Freezing one spin at a time: a lower bound for an 11-site piece of the triangular lattice in the attractive Hubbard model

The sites, with one orbital each, lie on a triangular grid:

 1   2
   3   4       5
 6   7   8   9  10
      11

The 17 nearest-neighbour bonds are 1–2–3–4, 6–7–8–9–10, 1–3, 2–4, 3–6, 3–7, 4–7, 4–8, 5–9, 5–10, 7–11 and 8–11. The Hamiltonian is H = −t Σ hᵢⱼ + U Σ nᵢ↑nᵢ↓, where hᵢⱼ = Σσ (c†ᵢσ cⱼσ + h.c.) hops along a bond. Here t = −1 and U = −4, so energies are in units of |t|.

We bound E₀, the lowest energy of this finite lattice model with six electrons, from below using only 11×11 matrices.

Bounds are rounded outwards (lower ones down, upper ones up), unless marked “about”. Gaps and percentages come from the printed numbers.

The one-electron levels are −2.117, −1.802, −1.551, −1.137, −1, −0.552, 0, 0.677, 1.625, 2.218 and 3.639, so six free electrons close a shell below a gap of 0.414. Minimizing the one-body part and the interaction separately gives about −22.94. From above, the best determinant found gives −16.938 and a Lanczos vector of spin 0 over 27,225 determinants gives E₀ ≤ −17.712, a correlation energy of 0.774.

Every multiplet has a state with three electrons of each spin. Write H = H↑ + H↓, where H↑ has the up spins' one-body terms and half of the interaction. The down electrons don't move in H↑ (a Falicov–Kimball model), so its minimum is found by freezing them on three sites, lowering those by 2, and filling the lowest three levels. H↓ has the same minimum. There are 165 patterns, in 129 symmetry classes, and all were bounded in interval arithmetic in <0.01 s. These are the lowest eight and the highest two. A bond is cut if just one of its ends holds a frozen electron.

frozen on | equivalent patterns | bonds cut | moving electrons there | energy ≥
{3, 7, 8} | 1 | 10 | 2.25 | −9.3216
{3, 7, 9} | 1 | 11 | 2.24 | −9.1884
{3, 4, 7} | 1 | 8 | 2.15 | −9.0762
{3, 4, 8} | 1 | 9 | 2.19 | −9.0662
{3, 4, 9} | 1 | 10 | 2.24 | −9.0499
{2, 3, 7} | 1 | 9 | 2.27 | −9.0490
{2, 3, 8} | 1 | 10 | 2.26 | −9.0049
{4, 7, 9} | 1 | 10 | 2.26 | −8.9891
{5, 10, 11} | 1 | 4 | 2.10 | −8.0195
{1, 5, 6} | 2 | 6 | 2.30 | −8.0139

With {3, 7, 8} frozen, the filled levels are −3.648, −2.894 and −2.779, and the next is −1.259. Before rounding, the filled levels add up to the table's first energy, so E₀ ≥ 2×(−9.3216) = −18.6432. That closes 82% of the distance from −22.94 to the upper bound and leaves 120% of the correlation energy.

Nothing yet makes the frozen and the moving electrons share one density, as the two spins do at Sᶻ = 0 in any multiplet. Adding Σ wᵢ(nᵢ↑ − nᵢ↓) to H↑ and subtracting it from H↓ leaves H unchanged, and keeps the halves mirror images. A moving electron now pays wᵢ and a frozen one −wᵢ. The table gives mean densities per spin and site for the pattern above, each rounded on its own, and tuned values of w, with w₁ = 0.

equivalent sites | frozen | moving | trial state | w
1 | 0 | 0.06 | 0.09 | 0
2 | 0 | 0.05 | 0.13 | −0.16
3 | 1 | 0.78 | 0.69 | −0.84
4 | 0 | 0.22 | 0.34 | −0.38
5, 10 | 0 | 0.01 | 0.02 | 0.16
6 | 0 | 0.16 | 0.19 | −0.08
7 | 1 | 0.74 | 0.63 | −0.77
8 | 1 | 0.72 | 0.53 | −0.72
9 | 0 | 0.11 | 0.24 | −0.55
11 | 0 | 0.14 | 0.13 | 0.03

lowest patterns now | bonds cut | filled levels' sum ≥ | Σw over the pattern | energy ≥
{4, 5, 10} | 6 | −9.0025 | −0.06 | −8.9425
{6, 7, 11} | 5 | −9.7623 | −0.82 | −8.9423
{2, 6, 8} | 9 | −9.9021 | −0.96 | −8.9421
{3, 7, 8} | 10 | −11.2719 | −2.33 | −8.9419
{3, 4, 8} | 9 | −10.8795 | −1.94 | −8.9395
{4, 6, 7} | 7 | −10.1691 | −1.23 | −8.9391

So E₀ ≥ 2×(−8.9425) = −17.8850, and the gap shrinks by 81%, to 22% of the correlation energy. For other U and electron numbers N the same steps give:

U | N | a lowest pattern at w = 0 | bonds cut | E₀ ≥ | with tuned w | E₀ ≤ (determinant)
0.5 | 6 | {2, 5, 10} | 5 | −10.839 | −10.431 | −10.380
2 | 6 | {2, 5, 10} | 5 | −10.648 | −9.609 | −9.001
4 | 6 | {2, 5, 10} | 5 | −10.520 | −9.410 | −8.423
8 | 6 | {2, 5, 10} | 5 | −10.401 | −9.290 | −8.215
16 | 6 | {2, 5, 10} | 5 | −10.313 | −9.218 | −8.159
−4 | 2 | {8} | 4 | −6.304 | −6.118 | −5.707
−4 | 4 | {7, 8} | 7 | −12.597 | −12.150 | −11.349
−4 | 8 | {2, 3, 7, 8} | 11 | −23.953 | −23.198 | −21.919
−4 | 10 | {2, 3, 5, 7, 8} | 13 | −29.004 | −28.198 | −26.669
−4 | 12 | {2, 3, 5, 7, 8, 10} | 13 | −33.613 | −32.893 | −31.115